A renormalized lower bound for a spin-½ chain with XX, XZ and ZX terms

Each site n ∈ ℤ has a spin ½, with Pauli matrices Xₙ, Yₙ, Zₙ, and

H = Σₙ [−XₙXₙ₊₁ + XₙZₙ₊₁ + ZₙXₙ₊₁].

Bound the ground-state energy per site, e, by consistent marginals that a matrix-product tensor compresses.

Bounds are rounded outwards (lower ones down, upper ones up). Gaps come from the printed numbers.

Take the matrix-product state with A(↑) = [[7, −4], [4, −1]] and A(↓) = [[12, 2], [−2, −1]]. On the entries 11, 12, 22 of a symmetric M, its transfer map M → ΣAMAᵀ is [[193, −8, 20], [4, −39, 2], [20, −4, 2]], with leading eigenvalue 194.92. Contracting with the left and right fixed points [[0.906, −0.016], [−0.016, 0.094]] and [[0.906, 0.016], [0.016, 0.094]] (shown rounded) gives ⟨XₙXₙ₊₁⟩ = 0.65628, ⟨XₙZₙ₊₁⟩ = −0.50979 and ⟨ZₙXₙ₊₁⟩ = −0.50979, so e ≤ −1.6758. Bond dimension χ = 16 gives e ≤ −1.677609. The best product state found has −1.618034, which puts the correlation energy at about 0.059575. Gaps to −1.677609, in brackets below, are fractions of that.

Minimizing the energy over density matrices of a window whose left and right marginals agree gives e ≥ −2.237 on 2 sites (939%), −1.733 on 3 (93%), −1.733 on 4 (93%), −1.689 on 5 (19%), −1.689 on 6 (19%) and −1.6802 on 7 (4.3%), the last in 1 s.

Beyond six sites, keep only ω = (1⊗W⊗1)ρ(1⊗W⊗1)ᵀ, of side 4χ², where W sends the inner spins to the product of their matrices: ↑↑ → [[33, −24], [24, −15]], ↑↓ → [[92, 18], [50, 9]], ↓↑ → [[92, −50], [−18, 9]], ↓↓ → [[140, 22], [−22, −3]], and so on. If R and L multiply in one more spin's matrix on the right and on the left, the next length's ω′ ⪰ 0 has tr_right ω′ = (1⊗R)ω(1⊗R)ᵀ and tr_left ω′ = (L⊗1)ω(L⊗1)ᵀ. The true state meets all these conditions whatever the tensor, so each entry below is a lower bound on e. A column ends when it stalls, closes the gap or grows costly.

sites | side of ρ | the tensor above | a χ = 3 tensor with energy −1.677593 | a χ = 4 tensor with energy −1.677604
8 | 256 | −1.6802 (4.3%), 0.1 s | −1.6802 (4.3%), 0.4 s | −1.6802 (4.3%), 2 s
12 | 4096 | −1.6793 (2.8%), 0.2 s | −1.67785 (0.40%), 1 s | −1.67781 (0.34%), 9 s
16 | 65536 | −1.6793 (2.8%), 0.4 s | −1.67773 (0.20%), 2 s | −1.677655 (0.077%), 18 s
24 | 2²⁴ | not run | −1.67772 (0.19%), 3 s | −1.677647 (0.064%), 36 s
32 | 2³² | not run | −1.67772 (0.19%), 5 s | not run

Compression leaves a gap of 0.000038 at best in this table, 68 times smaller than the 0.002591 of seven full sites. A random χ = 2 tensor gives −1.6807 (5.2%) on 12 sites. Altogether −1.677647 ≤ e ≤ −1.677609. The lower bound comes from the table's entry for 24 sites and χ = 4, and the upper from the state with χ = 16, by separate certificates that are not printed.

uncertified mean | optimum on 24 sites, χ = 4 | a trial state of large χ
XₙXₙ₊₁ | 0.6424 | 0.6426
XₙZₙ₊₁ | −0.5176 | −0.5175
ZₙXₙ₊₁ | −0.5176 | −0.5175